Local-energy lower bounds in the S sector of (d, π⁺, τ⁻)

Particle 1 is a deuteron of mass 13.44, 2 is a pion of mass 1, and 3 is a tau of mass 12.73, idealized as nonrelativistic point charges in continuous space. With ħ, e and the pion's mass set to 1,
H = p₁²/26.88 + p₂²/2 + p₃²/25.46 − 1/r₁ − 1/r₂ + 1/r₁₂,
where r₁ and r₂ are measured from particle 3 and p₃ = −p₁ − p₂.
The S sector has L = 0 and even parity. Its continuum starts at E∞ = −3.26884218…, the 1s energy of (d, τ⁻), whose reduced mass is about 6.538. Bound the bottom E₁ of its spectrum from below without knowing any higher level, with gaps relative to |E∞|.

Bounds are rounded outwards (lower ones down, upper ones up). Gaps come from the printed numbers, as does the final percentage, which is rounded up.

Barta's inequality. Take φ = exp(−S), which needn't be normalizable. Writing ψ = φf gives ⟨H⟩ = ∫ |φ|² Σᵢ|∇ᵢf|²/(2mᵢ) + ⟨Hφ/φ⟩, so E₁ is at least the infimum of the local energy Hφ/φ = V + Σᵢ(ΔᵢS − |∇ᵢS|²)/(2mᵢ). The poles of the potential V cancel if S's slope in each distance is exactly that pair's reduced mass times its attraction, here 6.5376844 × 1, (1273/1373) × 1 and −(336/361) × 1. That gives S₀ ≈ 6.53768r₁ + 0.927167r₂ − 0.930748r₁₂ and, with θᵢ the angle at particle i,
Hφ/φ ≈ −4.198 + 0.453 cos θ₁ + 0.863 cos θ₂ − 0.476 cos θ₃.
This is least on a straight line, since a stationary triangle would need all three cosines' coefficients to share a strict sign. With particle 1, 2 or 3 in the middle it is −4.264, −5.084 or −2.406, so E₁ ≥ −5.09. Dropping the repulsion and p₃² gives −7.22, which is worse. From above, 111 Hylleraas terms reach only −3.2688111, so the bound is E₁ ≤ E∞ ≤ −3.2688421.

Cubic corrections. Take S = S₀ + P/(ℓ² + r₁² + r₂²) with ℓ = 0.6, where the cubic P leaves those slopes unchanged wherever two particles meet. Hφ/φ is concave in P, so the best P solves a convex problem. Its terms were dropped one at a time, always the one least missed on a sample of triangles. The table admits them in the reverse order, and gives the best bound so far:
term added | E₁ ≥ | gap/|E∞|
r₁₂² | −5.09 | 0.56
r₂(r₁² − r₁₂²) | −5.09 | 0.56
r₁³ | −4.8 | 0.47
r₂³ | −4.089 | 0.25
r₁(r₂² − r₁₂²) | −4.021 | 0.23
[r₁r₂(r₁ + r₂ − r₁₂) + r₁₂(r₁² + r₂²)/2] | −3.985 | 0.22
r₁₂³ | −3.591 | 0.099
r₁₂(r₁² − r₂²) | −3.4 | 0.040
r₁² | −3.379 | 0.034
r₂² | −3.378 | 0.033
With all the terms, ℓ = 0.3 gives −3.421, ℓ = 1 gives −3.396 and ℓ = 3 gives −3.577.

Certificates. Clearing denominators turns Hφ/φ − E into a polynomial of degree 11, and its Bernstein coefficients are checked to be nonnegative on boxes of size and shape that cover all triangles, however large. With P's coefficients rounded, which can cost a little,
P = 0.27r₁₂² − 1.1r₁³ − 0.54r₂³ − 0.54r₂(r₁² − r₁₂²) proves E₁ ≥ −4.106;
P = 0.296r₁₂² − 2.04r₁³ − 1.1r₂³ − 1.07r₁₂³ − 1.62r₁(r₂² − r₁₂²) − 1.66r₂(r₁² − r₁₂²) + 1.64[r₁r₂(r₁ + r₂ − r₁₂) + r₁₂(r₁² + r₂²)/2] proves E₁ ≥ −3.596;
P = 0.23r₁₂² − 1.55r₁³ − 1.2r₂³ − 0.824r₁₂³ − 1.35r₁(r₂² − r₁₂²) − 1.22r₂(r₁² − r₁₂²) − 0.51r₁₂(r₁² − r₂²) + 1.39[r₁r₂(r₁ + r₂ − r₁₂) + r₁₂(r₁² + r₂²)/2] proves E₁ ≥ −3.406. On a few triangles, the local energy of S₀ compares as follows with that for the last P, whose three parts use the unrounded slopes:
r₁, r₂, r₁₂ | Hφ/φ for S₀ | S's three slopes | V | terms linear in S | quadratic term | Hφ/φ
0.2, 0.4, 0.2 | −4.26 | 6.23, 0.342, −0.243 | −2.500 | 5.069 | −3.264 | −0.695
0.2, 1, 0.8 | −4.26 | 6.30, −0.0855, 0.572 | −4.750 | 5.385 | −2.856 | −2.221
0.2, 1, 1.2 | −2.41 | 6.54, 0.458, 0.143 | −5.1667 | 5.3022 | −3.2978 | −3.1623
0.4, 0.2, 0.2 | −5.08 | 5.50, 0.887, −0.443 | −2.50 | 4.34 | −3.44 | −1.60
0.6, 0.8, 1 | −3.24 | 5.47, 0.595, 0.342 | −1.917 | 1.755 | −2.791 | −2.953
0.8, 1, 0.2 | −4.26 | 5.81, 0.226, −0.368 | 2.75 | 0.27 | −2.86 | 0.16
1, 0.4, 0.8 | −4.36 | 4.73, 1.25, 0.0880 | −2.25 | 3.97 | −2.85 | −1.13
1.2, 1.6, 2 | −3.24 | 5.23, 0.539, 0.446 | −0.96 | 0.72 | −2.65 | −2.89

What holds the cubic bound down at ℓ = 0.6. The dual optimum (uncertified) is a distribution over the triangles where Hφ/φ is least. Each row merges nearby triangles and shows the heaviest:
weight | r₁, r₂, r₁₂
48% | 0.37, 1.31, 1.53
26% | ≈ 0, 1.28, 1.28 (flat)
13% | infinitely large, as 1.00 : 1.00 : ≈ 0 (flat)
6% | infinitely large, as ≈ 0 : 1.00 : 1.00 (flat)
2% | infinitely large, as 1.00 : ≈ 0 : 1.00 (flat)
1% | 0.158, 0.158, ≈ 0 (flat)
4% | all others

Higher degrees. Take S = S₀ + P/(ℓ² + r₁² + r₂²)ⁿ, with P of degree 2n + 1 and ℓ from a coarse scan:
n | coefficients | ℓ | E₁ ≥ | gap/|E∞| | seconds
1 | 10 | 0.6 | −3.378 | 0.033 | 2
2 | 40 | 0.9 | −3.268875 | 1.0e-5 | 20
At n = 2 the search stopped at its tolerance, 1e-5 of the energy.
So −3.268875 ≤ E₁ ≤ −3.2688421. That doesn't decide whether the π⁺ binds, but any binding is under 0.0011% of |E∞|.